Entropy of a five-state model with exclusions on the square lattice

Each site of the infinite square lattice is in one of the states a, b, c, d, e. Nearest neighbours may not form the pairs be, cd, ce, dd or ee, in either order. All allowed configurations have weight 1. Bound κ = lim Z^(1/N), where Z sums these weights on a rectangle of N sites with free boundaries. The entropy per site is ln κ.

Bounds are rounded outwards (lower ones down, upper ones up), and the gaps between them come from the printed numbers.

Let λₙ and μₙ be the growth factors of Z per row on an open strip and on a cylinder, with rows of n sites. Building Z column by column instead uses a matrix S that is symmetric, because the weights are mirror symmetric. Rayleigh's principle for S, with half of a strip as trial vector, gives κ^(n−m) ≥ λₙ/λₘ for odd m < n, and tr Sⁿ gives κⁿ ≤ μₙ for even n (Calkin–Wilf).

Each growth factor is the top eigenvalue of a transfer matrix T. Rows equivalent under spatial symmetry form one class. Entry (i, j) sums the weights of all rows of class j that can follow one of class i. Rows that are forbidden, or that nothing can follow, are left out.

Strip of 1, on a, b, c, d, e: T = [1 1 1 1 1; 1 1 1 1 0; 1 1 1 0 0; 1 1 0 0 1; 1 0 0 1 0] maps (58, 51, 41, 37, 26) to (213, 187, 150, 135, 95), so 135/37 ≤ λ₁ ≤ 213/58. Numerically, λ₁ ≈ 3.6638.
Strip of 2, on aa, ab, ac, ad, ae, bb, bc, bd, cc, de: T = [1 2 2 2 2 1 2 2 1 2; 1 2 2 2 1 1 2 2 1 1; 1 2 2 1 1 1 2 1 1 0; 1 2 1 1 2 1 1 1 0 1; 1 1 1 2 1 0 0 1 0 1; 1 2 2 2 0 1 2 2 1 0; 1 2 2 1 0 1 2 1 1 0; 1 2 1 1 1 1 1 1 0 1; 1 2 2 0 0 1 2 0 1 0; 1 1 0 1 1 0 0 1 0 1] maps (55, 51, 43, 37, 26, 47, 41, 35, 35, 19) to (641, 596, 505, 431, 303, 551, 479, 405, 407, 223), so 405/35 ≤ λ₂ ≤ 505/43. Numerically, λ₂ ≈ 11.676. Closing it changes nothing, so μ₂ = λ₂.
Cylinder of 3, on aaa, aab, aac, aad, aae, abb, abc, abd, acc, ade, bbb, bbc, bbd, bcc, ccc: T = [1 3 3 3 3 3 6 6 3 6 1 3 3 3 1; 1 3 3 3 2 3 6 6 3 4 1 3 3 3 1; 1 3 3 2 2 3 6 4 3 2 1 3 2 3 1; 1 3 2 2 3 3 4 4 1 4 1 2 2 1 0; 1 2 2 3 2 1 2 4 1 4 0 0 1 0 0; 1 3 3 3 1 3 6 6 3 2 1 3 3 3 1; 1 3 3 2 1 3 6 4 3 1 1 3 2 3 1; 1 3 2 2 2 3 4 4 1 3 1 2 2 1 0; 1 3 3 1 1 3 6 2 3 0 1 3 1 3 1; 1 2 1 2 2 1 1 3 0 3 0 0 1 0 0; 1 3 3 3 0 3 6 6 3 0 1 3 3 3 1; 1 3 3 2 0 3 6 4 3 0 1 3 2 3 1; 1 3 2 2 1 3 4 4 1 2 1 2 2 1 0; 1 3 3 1 0 3 6 2 3 0 1 3 1 3 1; 1 3 3 0 0 3 6 0 3 0 1 3 0 3 1] maps (44, 43, 38, 31, 20, 41, 37, 30, 33, 15, 40, 36, 29, 33, 29) to (1517, 1467, 1317, 1058, 696, 1417, 1282, 1023, 1147, 512, 1367, 1247, 988, 1127, 1007), so 988/29 ≤ μ₃ ≤ 696/20. Numerically, μ₃ ≈ 34.414.

Each eigenvalue lies between a Rayleigh quotient and the largest ratio (Tv)ᵢ/vᵢ of a positive vector (Collatz–Wielandt), and what follows uses those enclosures unrounded, or the exact values. The table takes the best m, and gives the least gap so far in ln κ over the entropy, Δ ≈ 1.18 per site. The time at n = 5 includes finding μ₅.
n | m | κ ≥ | κ ≤ | gap/Δ | time
2 | 1 | 3.1868 | 3.4171 | 5.9% | <0.01 s
3 | 1 | 3.2205 | – | 5.0% | <0.01 s
4 | 3 | 3.2570 | 3.2641 | 0.18% | 0.02 s
5 | 3 | 3.2579 | – | 0.16% | 0.08 s
6 | 5 | 3.25932 | 3.25973 | 0.011% | 0.6 s
7 | 5 | 3.25938 | – | 0.0091% | 0.6 s
8 | 7 | 3.259486 | 3.259516 | 0.00078% | 18 s

Parity matters here: μ₃^(1/3) = 3.2527 is below κ.

Altogether 1.1815695 ≤ ln κ ≤ 1.1815788. With activities exp(∓0.01) for state a, μ₈ gives κ ≤ 3.247522 and κ ≤ 3.271632. By convexity, with κ ≥ 3.259486, its share ρ of the sites obeys 0.3677 ≤ ρ ≤ 0.3720.